A quantum dot of 21 unit cubes in three layers

Layer 1:
· A · ·
B C D ·
E F G ·

Layer 2:
· H I J
K L M ·
N O P ·

Layer 3:
· · · ·
Q R S ·
T U · ·

Layers are stacked along z, with x to the right and y up the page. Bound the lowest eigenvalue λ of the continuum −∇² in the union of A to U, with ψ = 0 on its surface. How is the kinetic energy shared between the directions?

Bounds, including the ranges in percent, are rounded outwards (lower ones down, upper ones up). Gaps and those ranges come from the printed bounds.

Enlarging the dot lowers λ, so the enclosing 4×3×3 box gives λ ≥ π²(1/16 + 1/9 + 1/9) ≥ 2.810. The ball of the same volume 21, with a radius just under 1.7115, lies lower too (Faber–Krahn), so λ ≥ π²/1.7115² ≥ 3.369. Along a wall-to-wall chord of length ℓ, the kinetic energy is at least π²/ℓ² per unit probability. Summed over the axis-parallel chords through a point, 1/ℓ² is 1/9 + 1/9 + 1/9 = 1/3 in C, F, L, M and O; 1/9 + 1/9 + 1/4 = 17/36 in B, D, E, H, K, N, P, Q and R; 1/9 + 1/4 + 1/4 = 11/18 in G, T and U; 1/9 + 1/9 + 1 = 11/9 in I and S; 1/9 + 1/4 + 1 = 49/36 in A; 1/9 + 1 + 1 = 19/9 in J. So λ ≥ π²/3 ≥ 3.289.

A plane section, which costs at least its own lowest level (certified separately), can replace two of the chords. Each cube then pays for its section and for the chord normal to it.

normal | sections and their lower bounds | a cheapest cube | λ ≥
x | ACFHLORU 2.72; BEKNQT 3.56; DGIMPS 4.31; J 19.73 | C: 2.72 + π²/9 | 3.81
y | BCDKLMQRS 2.19; EFGNOPTU 2.72; AHIJ 9.35 | C: 2.19 + π²/9 | 3.28
z | HIJKLMNOP 2.68; ABCDEFG 3.26; QRSTU 4.69 | K: 2.68 + π²/9 | 3.77

The inscribed 3×2×2 box BCDEFGKLMNOP gives λ ≤ 11π²/18 ≤ 6.032. A better trial state mixes the normalized ground states of four boxes, each extended by zero: u₁ on BCDEFGKLMNOP (3×2×2, level 6.032), u₂ on BCEFKLNOQRTU (2×2×3, level 6.032), u₃ on BCDKLMQRS (3×1×3, level 12.07) and u₄ on HILMOP (2×3×1, level 13.44). Where they overlap, (∫uᵢuⱼ, ∫∇uᵢ·∇uⱼ) is (0.656, 3.06) for u₁u₂; (0.486, 2.27) for u₁u₃ and u₂u₃; (0.394, 1.84) for u₁u₄; (0.184, −0.0506) for u₂u₄; (0.415, 1.37) for u₃u₄. These are rounded to the safe side, and ψ = 9u₁ + 10u₂ + u₃ + 2u₄ has ∫ψ² ≥ 345.752 and ∫|∇ψ|² ≤ 1864.378, so λ ≤ 5.393.

Hersch's method gives each shared face its own number p, and adds p∫ψ² over that face to the energy on one side and −p∫ψ² on the other, which changes nothing in total. Each cube then separates into intervals with these Robin coefficients at their ends (∞ at walls), and λ is at least the lowest cube's level. The table gives each interval's two coefficients and its ground state, with rounded constants and coordinates measured within the cube, and adds up the exact levels, each rounded down.

cube | x ends: ground state | y | z | level ≥
A | (∞, ∞): sin(πx) | (−2.2, ∞): sinh(2.14(1−y)) | (∞, −1.2): sinh(0.790z) | 9.86 − 4.58 − 0.63 = 4.65
B | (∞, −0.9): sin(0.542x) | (0.2, ∞): sin(1.69(1−y)) | (∞, −0.5): sin(1.17z) | 0.29 + 2.85 + 1.35 = 4.49
C | (0.9, 0.9): cos(1.25x − 0.62) | (0.2, 2.2): sin(1.22(1−y) + 0.51) | (∞, −0.5): sin(1.17z) | 1.55 + 1.49 + 1.35 = 4.39
D | (−0.9, ∞): sin(0.542(1−x)) | (0.3, ∞): sin(1.74(1−y)) | (∞, −0.6): sin(1.05z) | 0.29 + 3.03 + 1.10 = 4.42
E | (∞, −0.6): sin(1.05x) | (∞, −0.2): sin(1.43y) | (∞, −0.5): sin(1.17z) | 1.10 + 2.05 + 1.35 = 4.50
F | (0.6, 0.5): cos(1.00x − 0.54) | (∞, −0.2): sin(1.43y) | (∞, −0.5): sin(1.17z) | 1.00 + 2.05 + 1.35 = 4.40
G | (−0.5, ∞): sin(1.17(1−x)) | (∞, −0.3): sin(1.35y) | (∞, −0.5): sin(1.17z) | 1.35 + 1.82 + 1.35 = 4.52
H | (∞, 1.4): sin(2.15x) | (−2.1, ∞): sinh(2.03(1−y)) | (1.2, ∞): sin(2.09(1−z)) | 4.61 − 4.12 + 4.37 = 4.86
I | (−1.4, 3.9): sinh(1.30(1−x) + 0.35) | (−2, ∞): sinh(1.92(1−y)) | (∞, ∞): sin(πz) | −1.69 − 3.67 + 9.86 = 4.50
J | (−3.9, ∞): sinh(3.90(1−x)) | (∞, ∞): sin(πy) | (∞, ∞): sin(πz) | −15.19 + 9.86 + 9.86 = 4.53
K | (∞, −0.8): sin(0.759x) | (0.2, ∞): sin(1.69(1−y)) | (0.5, 0.7): cos(1.04z − 0.45) | 0.57 + 2.85 + 1.08 = 4.50
L | (0.8, 0.8): cos(1.19x − 0.59) | (0.3, 2.1): sin(1.26(1−y) + 0.54) | (0.5, 1.2): cos(1.19z − 0.40) | 1.40 + 1.59 + 1.41 = 4.40
M | (−0.8, ∞): sin(0.759(1−x)) | (0.6, 2): cos(1.38y − 0.41) | (0.6, 2.1): sin(1.39(1−z) + 0.59) | 0.57 + 1.89 + 1.93 = 4.39
N | (∞, −0.5): sin(1.17x) | (∞, −0.2): sin(1.43y) | (0.5, 0.7): cos(1.04z − 0.45) | 1.35 + 2.05 + 1.08 = 4.48
O | (0.5, 1): cos(1.14x − 0.41) | (∞, −0.3): sin(1.35y) | (0.5, 1): cos(1.14z − 0.41) | 1.29 + 1.82 + 1.29 = 4.40
P | (−1, ∞): (1−x) | (∞, −0.6): sin(1.05y) | (0.5, ∞): sin(1.84(1−z)) | 1.10 + 3.37 = 4.47
Q | (∞, −0.5): sin(1.17x) | (0, ∞): cos(πy/2) | (−0.7, ∞): sin(0.921(1−z)) | 1.35 + 2.46 + 0.84 = 4.65
R | (0.5, 1.4): cos(1.23x − 0.39) | (0.6, ∞): sin(1.88(1−y)) | (−1.2, ∞): sinh(0.790(1−z)) | 1.52 + 3.53 − 0.63 = 4.42
S | (−1.4, ∞): sinh(1.14(1−x)) | (∞, ∞): sin(πy) | (−2.1, ∞): sinh(2.03(1−z)) | −1.31 + 9.86 − 4.12 = 4.43
T | (∞, −0.6): sin(1.05x) | (∞, 0): sin(πy/2) | (−0.7, ∞): sin(0.921(1−z)) | 1.10 + 2.46 + 0.84 = 4.40
U | (0.6, ∞): sin(1.88(1−x)) | (∞, −0.6): sin(1.05y) | (−1, ∞): (1−z) | 3.53 + 1.10 = 4.63

Hence λ ≥ 4.39, set by C and M, which beats the planes' 3.81. Subdividing tightens this. Each row below uses the optimal p on its grid for the lower bound, and Rayleigh–Ritz with piecewise triquadratic functions for the upper one. Graded parts grow as 1:3:5 from both ends.

parts per side | numbers p | functions | lower | upper | gap/upper | time
1 | 36 | 79 | 4.45 | 4.82 | 7.7% | 10 ms
2 equal | 396 | 951 | 4.54 | 4.76 | 4.6% | 60 ms
4 equal | 3600 | 9103 | 4.63 | 4.74 | 2.3% | 1.0 s
4 graded | 3600 | 9103 | 4.659 | 4.729 | 1.5% | 0.9 s
6 graded | 12636 | 32519 | 4.689 | 4.725 | 0.76% | 17 s

Let T be the ground state's kinetic energy along one axis. Multiplying that term by t is the same as dividing lengths along the axis by √t, and the new level is at most 4.725 + (t − 1)T.

axis | t | lower | upper | hence
x | 0.64 | 4.165 | 4.230 | T ≤ 1.56
x | 1.44 | 5.226 | 5.299 | T ≥ 1.13
y | 0.64 | 3.928 | 3.981 | T ≤ 2.22
y | 1.44 | 5.492 | 5.582 | T ≥ 1.74
z | 0.64 | 4.142 | 4.206 | T ≤ 1.62
z | 1.44 | 5.243 | 5.316 | T ≥ 1.17

With 4.689 ≤ λ ≤ 4.725, T is 23% to 34% of λ along x (the best trial state has 28.2%), 36% to 48% of λ along y (the best trial state has 42.5%) and 24% to 35% of λ along z (the best trial state has 29.3%).